The best order of 5 unequal screened charges in a quartic well

5 classical particles move on the x axis: 1 of kind A (charge q = 2, trap energy 0.5x⁴), 2 of kind B (charge q = 4, trap energy x⁴) and 2 of kind C (charge q = 9, trap energy 2.25x⁴). A pair at distance r adds qq′ exp(−r)/r. Find the order in the ground state, and enclose its energy E₀.

Bounds, including the cost of other orders, are rounded outwards (lower ones down, upper ones up), and the closest rival's energy down and its slack up. Percentages come from the printed bounds.

In a fixed order each pair energy is convex in x′ − x, so it lies above its tangent at trial positions, a constant force qq′ e⁻ʳ(1 + r)/r². The particles then decouple. With G the net force on one from the others, minimizing qx⁴/4 − Gx gives E ≥ E_trial − Σ [qx⁴/4 − Gx + ¾(G⁴/q)^(1/3)] for that whole order. Take ACBCB at −2.1, −1.19, −0.16, 0.88, 1.9. For each later particle, a row gives the distance, the pair energy and the force on that particle.
A₁ | 0.91, 7.962, 16.711 | 1.94, 0.5926, 0.898 | 2.98, 0.3068, 0.41 | 4, 0.0366, 0.046
C₂ | 1.03, 12.4779, 24.592 | 2.07, 4.9377, 7.323 | 3.09, 0.5301, 0.702
B₃ | 1.04, 12.235, 23.999 | 2.06, 0.9899, 1.47
C₄ | 1.02, 12.7269, 25.204
particle | G | qx³ | slack
A₁ | −18.065 | −18.522 | 0.00397
C₂ | −15.906 | −15.166 | 0.00708
B₃ | 0.021 | −0.016 | 0.00675
C₄ | 6.528 | 6.133 | 0.00367
B₅ | 27.422 | 27.436 | 2.26×10⁻⁶
The rows' pair energies sum to 8.898 + 17.9457 + 13.2249 + 12.7269, and the trap adds 28.6181. The minimum for ACBCB is therefore in [81.392, 81.414].

trial for ACBCB | lower | upper | gap/E₀
equal spacing 1 from −2.1, matched to the equilibrium | 79.8 | 82.0 | 2.7%
equilibrium rounded to 0.1 | 75.4 | 81.6 | 7.6%
equilibrium rounded to 0.01 | 81.392 | 81.414 | 0.027%
equilibrium rounded to 0.001 | 81.4024 | 81.4110 | 0.011%

The closest rival, BCACB, taken at −1.9, −0.88, 0, 0.88, 1.9, has the unbalanced forces 0.059, −0.297, 0, 0.297, −0.059, so it can't go below its energy less its slack, 82.063 − 0.005 = 82.058. Certifying all 16 orders (up to reflection) at their equilibria, in interval arithmetic, took 0.03 s.
rank | order | spacings | E, at least
1 | ACBCB | 0.90, 1.03, 1.04, 1.02 | 81.4109
2 | BCACB | 1.02, 0.88, 0.88, 1.02 | 82.062
3 | ACBBC | 0.89, 1.01, 0.78, 1.00 | 82.114
4 | ACCBB | 0.90, 1.31, 1.02, 0.77 | 82.62
5 | ABCCB | 0.66, 1.01, 1.33, 1.03 | 82.66
6 | BCABC | 1.01, 0.85, 0.63, 1.00 | 82.89
7 | ABCBC | 0.66, 0.99, 1.04, 1.02 | 82.92
8 | BCBAC | 1.01, 1.01, 0.63, 0.84 | 82.99
9 | BACCB | 0.63, 0.84, 1.32, 1.02 | 83.30
10 | BACBC | 0.62, 0.83, 1.03, 1.01 | 83.60
11 | ABBCC | 0.65, 0.75, 1.02, 1.28 | 83.66
12 | BBCAC | 0.77, 1.00, 0.87, 0.86 | 83.68
13 | CABBC | 0.82, 0.61, 0.75, 0.98 | 83.91
14 | CBABC | 0.98, 0.61, 0.61, 0.98 | 84.03
15 | BBACC | 0.76, 0.61, 0.85, 1.27 | 84.23
16 | BABCC | 0.61, 0.60, 1.01, 1.28 | 84.55
The first equilibrium's energy is at most 81.4110. So 81.4109 ≤ E₀ ≤ 81.4110, and the ground state is ACBCB. Any inequivalent order costs at least 0.65 more, about 0.80% of E₀.